15 free fermions in a polyomino of 13 squares

· A · · ·
B C · · D
E F G H I
J K L · ·
M · · · ·

A to M are unit squares. Spinless fermions fill the lowest 15 levels λₙ of the continuum −∇² in their union, which has hard walls. Bound each level and the total energy. Which level is sin πx sin πy?

Bounds are rounded outwards (lower ones down, upper ones up). Gaps and percentages come from the printed bounds.

With area 13, the Li–Yau bound on the sum is 2π×15²/13 ≥ 108.7. Cutting the region into rectangles, and freeing each side that isn't entirely wall, lowers every level. A rectangle's levels are π² times the sum of (half-waves/length)² along x and y:

piece | size | hard on | levels/π²
A | 1×1 | left, right, top | 1 + (1/2)² = 5/4; too high: 1 + (3/2)² = 13/4
BC | 2×1 | left, right | (1/2)² + 0 = 1/4; 1 + 0 = 1; (1/2)² + 1 = 5/4; too high: 1 + 1 = 2
DI | 1×2 | right, bottom, top | (1/2)² + (1/2)² = 1/2; (1/2)² + 1 = 5/4; too high: (1/2)² + (3/2)² = 5/2
EFJK | 2×2 | left | (1/4)² + 0 = 1/16; (1/4)² + (1/2)² = 5/16; (3/4)² + 0 = 9/16; (3/4)² + (1/2)² = 13/16; (1/4)² + 1 = 17/16; too high: (3/4)² + 1 = 25/16
GL | 1×2 | bottom, top | 0 + (1/2)² = 1/4; 0 + 1 = 1; 1 + (1/2)² = 5/4; too high: 1 + 1 = 2
H | 1×1 | bottom, top | 0 + 1 = 1; too high: 1 + 1 = 2
M | 1×1 | left, right, bottom | 1 + (1/2)² = 5/4; too high: 1 + (3/2)² = 13/4

Hard partitions raise every level:

piece | size | levels/π²
AC, DI | 1×2 | 1 + (1/2)² = 5/4; 1 + 1 = 2; too high: 1 + (3/2)² = 13/4
B, H, M | 1×1 | 1 + 1 = 2; too high: 1 + 2² = 5
EFGJKL | 3×2 | (1/3)² + (1/2)² = 13/36; (2/3)² + (1/2)² = 25/36; (1/3)² + 1 = 10/9; 1 + (1/2)² = 5/4; (2/3)² + 1 = 13/9; 1 + 1 = 2; (4/3)² + (1/2)² = 73/36; (1/3)² + (3/2)² = 85/36; too high: (2/3)² + (3/2)² = 97/36

Crouzeix–Raviart levels μₙ on triangles of diameter at most h give 1/λₙ ≤ 1/μₙ + (0.1893h)² (Liu). This proves λ₁₉ ≥ 25.4, which lets the Lehmann–Goerisch method turn 18 piecewise polynomial Ritz functions into lower bounds. Level by level, there are four lower bounds and two upper ones:

n | ≥ cut | ≥ enclosing 5×5 box | ≥ Liu | ≥ Lehmann | ≤ Ritz | ≤ partitioned
1 | 0.61 | 0.78 | 2.60 | 2.62897 | 2.62898 | 3.57
2 | 2.46 | 1.97 | 5.27 | 5.31506 | 5.31508 | 6.86
3 | 2.46 | 1.97 | 6.38 | 6.46257 | 6.46260 | 10.97
4 | 3.08 | 3.15 | 9.17 | 9.32439 | 9.32445 | 12.34
5 | 4.93 | 3.94 | 9.78 | 9.92887 | 9.92893 | 12.34
6 | 5.55 | 3.94 | 10.24 | 10.38589 | 10.38594 | 12.34
7 | 8.01 | 5.13 | 10.88 | 11.02803 | 11.02808 | 14.26
8 | 9.86 | 5.13 | 12.76 | 12.95384 | 12.95390 | 19.74
9 | 9.86 | 6.71 | 13.60 | 13.77306 | 13.77311 | 19.74
10 | 9.86 | 6.71 | 14.95 | 15.16711 | 15.16719 | 19.74
11 | 10.48 | 7.10 | 15.62 | 15.86587 | 15.86596 | 19.74
12 | 12.33 | 7.89 | 16.81 | 17.10595 | 17.10611 | 19.74
13 | 12.33 | 7.89 | 19.09 | 19.45501 | 19.45552 | 19.74
14 | 12.33 | 9.86 | 19.22 | 19.57774 | 19.57823 | 20.02
15 | 12.33 | 9.86 | 19.35 | 19.73919 | 19.73922 | 23.31

Below, bracketing sums the cut and partitioned columns, and the finer Liu row and the last row sum theirs. The other rows are separate runs. Rows with a polynomial degree use Lehmann–Goerisch and Ritz, on meshes that are plain or graded towards the re-entrant corners. Liu's totals are compared with the last upper bound.

method | size | total ≥ | total ≤ | gap/upper | time
bracketing | 7 and 6 pieces | 116 | 235 | 51% | –
Liu, h = 0.50 | 290 edges | 153.2 | – | 19% | 30 ms
Liu, h = 0.13 | 4904 edges | 185.7 | – | 1.6% | 0.4 s
degree 2 | 83 functions | no bound, as Ritz value 18 is 28.62 | 204.9 | – | 5 ms
degree 3 | 202 functions | 181.9 | 189.8 | 4.2% | 20 ms
degree 3, graded | 712 functions | 187.8 | 189.1 | 0.69% | 60 ms
degree 5, graded | 3496 functions | 188.7115 | 188.7133 | 0.00095% | 0.2 s

The function sin πx sin πy vanishes on every grid line, so 2π² = 19.739… is an exact level. Only the enclosure of λ₁₅ contains it, and λ₁₆ ≥ 23.24086, so it is that level, and simple. It has 13 nodal domains, where Courant's theorem allows 15.